Proving Temple's hypothesis for ¹Σ⁺, ³Σ⁺ and ³Π in BHeH⁶⁺ (line, R = 0.6 bohr)

Two electrons move in the continuum around fixed nuclei: He, B and H lie on a line in that order, with spacing R, where R = 0.6. In atomic units Ĥ = h₁ + h₂ + 1/r₁₂, with h = −∇²/2 − 2/r_He − 5/r_B − 1/r_H. Energies omit the nuclear repulsion, 5/0.6 + 10/0.6 + 2/1.2 ≈ 26.667. The point group is C∞v, of whose rotations about the z axis only multiples of 45° are used to sort the states. In each of the sectors ¹Σ⁺ (totally symmetric), ³Σ⁺ and ³Π (transforming like x), the levels are E₀ ≤ E₁ ≤ …, with each multiplet counted once. How much repulsion must a bound on E₁ keep for Temple's inequality to bound E₀?

Bounds are rounded outwards (lower ones and ρ down, upper ones up). Gaps and widths come from the printed numbers, and the gaps are rounded up.

For a normalized ψ of K symmetrized correlated Gaussians, λ = ⟨Ĥ⟩ is an upper bound and r = (Ĥ − λ)ψ is the residual. If λ < ρ ≤ E₁, then (Ĥ − E₀)(Ĥ − ρ) ≥ 0, which gives Temple's E₀ ≥ λ − ‖r‖²/(ρ − λ). Even with half its kinetic energy, h is certified to stay above −31. So with T the electrons' kinetic energy and any s > 0, Ĥ + c ≥ (T + s)/2 for c = 62 + s/2. Dividing the product by Ĥ + c discounts the residual's short wavelengths, and gives the weighted bound E₀ ≥ λ − μ(ρ + c)/(ρ − λ) for a certified μ ≥ 2⟨r|(T + s)⁻¹|r⟩. Both norms are rounded up far enough to cover the rounding of λ.

The states of h below −2.7 are counted by the eigenvalues above 1 of its Birman–Schwinger kernel. Expanding that in 1518 Sturmians, with a bound on the rest, shows that eigenvalue number 15 is at most 0.893, so there are only 14: 6×σ + 3×π + δ. Gaussian orbitals |i⟩ approximate those, and 5×σ + 3×π + δ more, marked °, allow for correlation. Bounds on their residuals prove h ≥ Σ eᵢ|i⟩⟨i| − 2.7(1 − P), where P projects on all 27. These are the main ones used below, with their radius about the centre of charge, their mean inverse distance from each kind of centre (which shows where they sit) and their e:

orbital | √⟨r²⟩ | ⟨1/r_He⟩ | ⟨1/r_B⟩ | ⟨1/r_H⟩ | e
1σ | 0.347 | 1.75 | 5.00 | 1.62 | −17.528
2σ | 0.732 | 2.58 | 1.76 | 1.29 | −8.411
1π | 0.850 | 1.23 | 1.55 | 1.12 | −6.448
3σ | 1.02 | 0.99 | 1.67 | 1.63 | −6.261
4σ | 1.3 | 1.11 | 0.97 | 1.13 | −3.967
2π | 1.4 | 0.90 | 0.87 | 0.86 | −3.573
5σ | 1.7 | 0.96 | 0.82 | 0.65 | −3.541
3π | 1.9 | 0.66 | 0.76 | 0.63 | −3.106
6σ | 2.1 | 0.54 | 0.77 | 0.73 | −2.984
7σ° | 1.4 | 1.91 | 1.26 | 2.09 | −1.370
4π° | 1.5 | 0.86 | 1.28 | 1.25 | −1.079
8σ° | 1.4 | 1.35 | 1.76 | 1.29 | −1.001
5π° | 1.2 | 1.72 | 1.46 | 1.00 | −0.862
9σ° | 1.4 | 1.83 | 1.58 | 1.07 | −0.603
10σ° | 0.66 | 2.80 | 2.38 | 2.07 | 1.912
6π° | 0.65 | 1.57 | 3.08 | 1.45 | 3.255
11σ° | 0.60 | 1.91 | 6.90 | 1.61 | 10.055

Without repulsion a configuration has its bare energy, the sum of its e. A state with an electron outside P is only known to lie above −17.528 − 2.7 = −20.228, a ceiling on every bound from these orbitals. Bazley's projection restores part of the repulsion: by Cauchy–Schwarz, 1/r₁₂ is at least the operator that is (Q r₁₂ Q)⁻¹ on a set Q of configurations and 0 elsewhere, so that replacement lowers every level. A bound is set either by an eigenvalue of the matrix inside Q or by something left outside. Q starts from the lowest two configurations. Each later step adds the lowest one outside if that holds the bound down, and otherwise the one that gains most at that step. The first few give a certificate: with their bare energies D on a diagonal and a rounded matrix M ≥ Q r₁₂ Q, completing squares in D + M⁻¹ − x leaves as many negative ones as there are eigenvalues below x. That is done with the exact M⁻¹ and shown rounded, without terms under 0.0005, and rounding M and x can leave it a little below the table's row for the same configurations. The conclusions use each table's last row, and not these short certificates. Each table also shows how far below λ the two bounds on E₀ fall with that ρ, rounded up.

¹Σ⁺ has 11·12/2 (σ⊗σ) + 6·7/2 (π⊗π) + 2·3/2 (δ⊗δ) = 90 configurations. With K = 256 (29 s), λ = −32.0703541, ‖r‖² = 2.38, s = 20, c = 72 and μ = 3.57×10⁻⁶.

added to Q | its bare energy | ρ set by | ρ | ρ − λ | Temple gap | weighted gap
nothing |  | 1σ 2σ | −25.939 | 6.1313541 | 0.389 | 0.0000269
(1σ)² | −17.528 − 17.528 = −35.056 | 1σ 2σ | −25.939 | 6.1313541 | 0.389 | 0.0000269
1σ 2σ | −17.528 − 8.411 = −25.939 | Q's matrix | −24.521 | 7.5493541 | 0.316 | 0.0000225
1σ 5σ | −17.528 − 3.541 = −21.069 | Q's matrix | −24.473 | 7.5973541 | 0.314 | 0.0000224
1σ 8σ° | −17.528 − 1.001 = −18.529 | Q's matrix | −24.411 | 7.6593541 | 0.311 | 0.0000222
1σ 10σ° | −17.528 + 1.912 = −15.616 | Q's matrix | −24.386 | 7.6843541 | 0.310 | 0.0000222
1σ 9σ° | −17.528 − 0.603 = −18.131 | Q's matrix | −24.363 | 7.7073541 | 0.309 | 0.0000221
all 90 |  | Q's matrix | −24.264 | 7.8063541 | 0.305 | 0.0000219

Dropping the repulsion already gives ρ > λ. For the first three, with x = −24.475:

rows of M | rows of M⁻¹, to four decimals | diagonal of D + M⁻¹ − x
0.435  −0.056  −0.016 | 2.3258  0.1961  0.0475 | −8.2552
−0.056  0.715  −0.210 | 0.1961  1.4694  0.1887 | 0.0054
−0.016  −0.210  1.652 | 0.0475  0.1887  0.6298 | 4.0358

The quadratic form is about −8.255(v₁ − 0.024v₂ − 0.006v₃)² + 4.036(v₃ + 0.047v₂)² + 0.0011v₂². Outside Q nothing is below 1σ 3σ at −23.789, so E₁ ≥ −24.475, against the table's −24.473.

³Σ⁺ has 11·10/2 (σ⊗σ) + 6·5/2 (π⊗π) + 2·1/2 (δ⊗δ) = 71 configurations. With K = 256 (28 s), λ = −24.539425, ‖r‖² = 2.65, s = 20, c = 72 and μ = 1.80×10⁻⁵.

added to Q | its bare energy | ρ set by | ρ | ρ − λ | Temple gap | weighted gap
nothing |  | 1σ 3σ | −23.789 | 0.750425 | 3.54 | 0.001157
1σ 2σ | −17.528 − 8.411 = −25.939 | 1σ 3σ | −23.789 | 0.750425 | 3.54 | 0.001157
1σ 3σ | −17.528 − 6.261 = −23.789 | Q's matrix | −22.783 | 1.756425 | 1.51 | 0.000505
1σ 6σ | −17.528 − 2.984 = −20.512 | Q's matrix | −22.754 | 1.785425 | 1.49 | 0.000497
1σ 9σ° | −17.528 − 0.603 = −18.131 | Q's matrix | −22.729 | 1.810425 | 1.47 | 0.000490
1σ 11σ° | −17.528 + 10.055 = −7.473 | Q's matrix | −22.718 | 1.821425 | 1.46 | 0.000488
1σ 7σ° | −17.528 − 1.370 = −18.898 | Q's matrix | −22.707 | 1.832425 | 1.45 | 0.000485
all 71 |  | Q's matrix | −22.662 | 1.877425 | 1.42 | 0.000474

Dropping the repulsion already gives ρ > λ. For the first three, with x = −22.756:

rows of M | rows of M⁻¹, to four decimals | diagonal of D + M⁻¹ − x
0.816  −0.023  −0.003 | 1.2264  0.0298  0.0058 | −1.9566
−0.023  0.996  −0.262 | 0.0298  1.0406  0.1366 | 0.0076
−0.003  −0.262  1.996 | 0.0058  0.1366  0.5189 | 2.7629

The quadratic form is about 2.763(v₃ + 0.002v₁ + 0.049v₂)² − 1.957(v₁ − 0.015v₂)² + 0.0013v₂². Outside Q nothing is below 1σ 4σ at −21.495, so E₁ ≥ −22.756, against the table's −22.754.

³Π has 11·6 (σ⊗π) + 6·2 (π⊗δ) = 78 configurations. With K = 256 (46 s), λ = −22.672626, ‖r‖² = 2.89, s = 20, c = 72 and μ = 2.83×10⁻⁵. This ψ also reaches ³Φ, which Bazley's bound puts above −20.228.

added to Q | its bare energy | ρ set by | ρ | ρ − λ | Temple gap | weighted gap
nothing |  | 1σ 2π | −21.101 | 1.571626 | 1.84 | 0.000917
1σ 1π | −17.528 − 6.448 = −23.976 | 1σ 2π | −21.101 | 1.571626 | 1.84 | 0.000917
1σ 2π | −17.528 − 3.573 = −21.101 | 1σ 3π | −20.634 | 2.038626 | 1.42 | 0.000714
1σ 3π | −17.528 − 3.106 = −20.634 | Q's matrix | −20.368 | 2.304626 | 1.26 | 0.000635
1σ 5π° | −17.528 − 0.862 = −18.390 | Q's matrix | −20.329 | 2.343626 | 1.24 | 0.000624
1σ 4π° | −17.528 − 1.079 = −18.607 | Q's matrix | −20.312 | 2.360626 | 1.23 | 0.000620
2σ 6π° | −8.411 + 3.255 = −5.156 | Q's matrix | −20.310 | 2.362626 | 1.23 | 0.000620
all 78 |  | Q's matrix | −20.301 | 2.371626 | 1.22 | 0.000617

Dropping the repulsion already gives ρ > λ. For the first three, with x = −20.369:

rows of M | rows of M⁻¹, to four decimals | diagonal of D + M⁻¹ − x
0.881  −0.027  −0.239 | 1.1775  0.0210  0.1540 | −2.4295
−0.027  1.365  0.020 | 0.0210  0.7331  −0.0053 | 0.0011
−0.239  0.020  1.825 | 0.1540  −0.0053  0.5682 | 0.3032

The quadratic form is about −2.430(v₁ − 0.009v₂ − 0.063v₃)² + 0.313(v₃ − 0.013v₂)² + 0.0012v₂². Outside Q nothing is below the ceiling at −20.228, so E₁ ≥ −20.369, against the table's −20.368.

Below, E₀ is enclosed by λ and the smallest gap. Separate Ritz calculations bound E₁ from above. The width of E₀'s enclosure is given relative to the ionization energy (the ion's ground energy, from a separate trial function, less this level's upper bound: −17.527 + 32.070 = 14.543 for ¹Σ⁺, −17.527 + 24.539 = 7.012 for ³Σ⁺, −17.527 + 22.672 = 5.145 for ³Π).

sector | leading configurations of E₀ → E₁ (uncertified) | E₀ | width | E₁ | E₁ − E₀
¹Σ⁺ | (1σ)² (99%) → 1σ 2σ (98%) | [−32.0703760, −32.0703541] | 0.00015% | [−24.264, −24.179] | [7.806, 7.892]
³Σ⁺ | 1σ 2σ (over 99%) → 1σ 3σ (99%) | [−24.539899, −24.539425] | 0.0068% | [−22.662, −22.645] | [1.877, 1.895]
³Π | 1σ 1π (98%) → 1σ 2π (over 99%) | [−22.673243, −22.672626] | 0.012% | [−20.301, −20.256] | [2.371, 2.418]

The second Ritz value of ψ's Gaussians, −24.165 in ¹Σ⁺ and −20.238 in ³Π, is above E₁ and would be a false ρ. The lowest triplet is ³Σ⁺, as the same methods give ³Π ≥ −22.673243 and at least −20.228 in every other sector.